Bosons at fillings 1/2, 3/2 and 10 of the lowest Landau level, with dipolar repulsion and a contact force

Spinless bosons on the infinite plane are confined to the lowest Landau level, with ν particles per flux quantum. Lengths are in magnetic lengths. Parallel dipoles stand side by side in a frozen Gaussian transverse state with oscillator length 0.5. The net contact term is tuned to zero, and the rest falls as 1/r³. The pair potential is v(r) = 5 (4/√π) ∫₀^∞ s² exp(−s²r²) ds/(1 + 0.5s²)^(3/2). A contact force adds the pseudopotential V₀ = 1. We bound ε, the least interaction energy per particle less the uniform mean field, in this projected model.

Bounds are rounded outwards: lower ones and their terms down, and upper ones (the trial states' energies) up. Gaps and percentages come from the printed numbers.

The guiding centres Rⱼ have a structure factor s = ⟨|Σⱼ exp(ik·Rⱼ)|²⟩/N ≥ 0, averaged over angles and without the mean density's peak. Write x = k² and [f] = ∫s f exp(−x/2) dx. A particle has on average aₘ = 2ν − 2(−1)ᵐ + [Lₘ] ≥ 0 partners of relative angular momentum m, with Laguerre's Lₘ(x). The statistics make aₘ = 0 for odd m. With U = 1 + v̂/(4π), ε = ε₀ + [U]/2, where ε₀ = −½∫U exp(−x/2) dx = −3.104, rounded down. Since s ≥ 0, any W ≤ U has [W] ≤ [U]. A certificate is a W whose moment the constraints bound from below. Interval arithmetic proves each inequality for all x > 0.

ν = 1/2.
W = 2.84L₀ + 0.16L₁ = 3 − 0.16x ≤ U

x | 0.5 | 1 | 2 | 4 | 7 | 10 | 15
U | 3.628 | 3.241 | 2.813 | 2.374 | 2.040 | 1.848 | 1.655
W | 2.920 | 2.840 | 2.680 | 2.360 | 1.880 | 1.400 | 0.600

So [W] = 5.36 − 6ν + 2.84a₀, and ε ≥ −3.104 + 1.180 = −1.924.

ν = 3/2.
W = −0.37L₁ + 0.06L₃ = −0.31 + 0.19x + 0.18x²/2 − 0.06x³/6 ≤ U

x | 0.5 | 1 | 2 | 4 | 7.4 | 10 | 15
U | 3.628 | 3.241 | 2.813 | 2.374 | 2.009 | 1.848 | 1.655
W | −0.194 | −0.040 | 0.350 | 1.250 | 1.972 | 0.590 | −10.96

So [W] = 0.62 + 0.62ν, and ε ≥ −3.104 + 0.775 = −2.329.

ν = 10. Use the same certificate.

So [W] = 0.62 + 0.62ν, and ε ≥ −3.104 + 3.410 = 0.306.

From above, a condensate with one vortex in each cell of area 2π has ε = νΣU(G²) exp(−G²/2), over nonzero reciprocal vectors. The triangular lattice's first shells, of six each, have G² = 4π/√3 times 1, 3 and 4, where U = 2.020, 1.505 and 1.407. The table sums all shells, unrounded.

State | ν = 1/2 | ν = 3/2 | ν = 10
triangular vortex lattice | 0.17 | 0.49 | 3.23
square vortex lattice | 0.19 | 0.57 | 3.77

Optimized lower bounds follow, first from the pair constraints up to a given m, and last with one group of them left out.

Constraints | ν = 1/2 | ν = 3/2 | ν = 10 | Time
s ≥ 0 alone | −3.11 | −3.11 | −3.11 | –
m ≤ 1 | −1.92 | −3.11 | −3.11 | 0.01 s
m ≤ 3 | −1.92 | −2.32 | 0.36 | 0.02 s
m ≤ 5 | −1.91 | −2.23 | 0.49 | 0.02 s
m ≤ 7 | −1.91 | −2.23 | 0.49 | 0.03 s
m ≤ 11 | −1.90 | −2.21 | 0.52 | 0.03 s
m ≤ 15 | −1.90 | −2.21 | 0.52 | 0.06 s
m ≤ 19 | −1.90 | −2.21 | 0.52 | 0.06 s
m ≤ 19 without the statistics' zeros | −1.92 | −3.11 | −3.11 | –
m ≤ 19 without aₘ ≥ 0 | −2.62 | −2.30 | 0.44 | –

With gaps relative to |ε₀|:
At ν = 1/2, −1.90 ≤ ε ≤ 0.17 (67%).
At ν = 3/2, −2.21 ≤ ε ≤ 0.49 (87%).
At ν = 10, 0.52 ≤ ε ≤ 3.23 (87%).

The first amplitudes at the relaxations' optima are uncertified, and 0 means under 0.0005.

m | 0 | 2 | 4 | 6
pseudopotential Vₘ | 3.48 | 0.213 | 0.0785 | 0.0429
ν = 1/2: aₘ with pair constraints | 0 | 1.58 | 5.18 | 0
in the best trial state | 1.16 | 3.07 | 0 | 4.29
ν = 3/2: aₘ with pair constraints | 1.87 | 10.47 | 0 | 8.32
in the best trial state | 3.48 | 9.20 | 0 | 12.86
ν = 10: aₘ with pair constraints | 21.58 | 62.65 | 0 | 80.25
in the best trial state | 23.19 | 61.31 | 0 | 85.71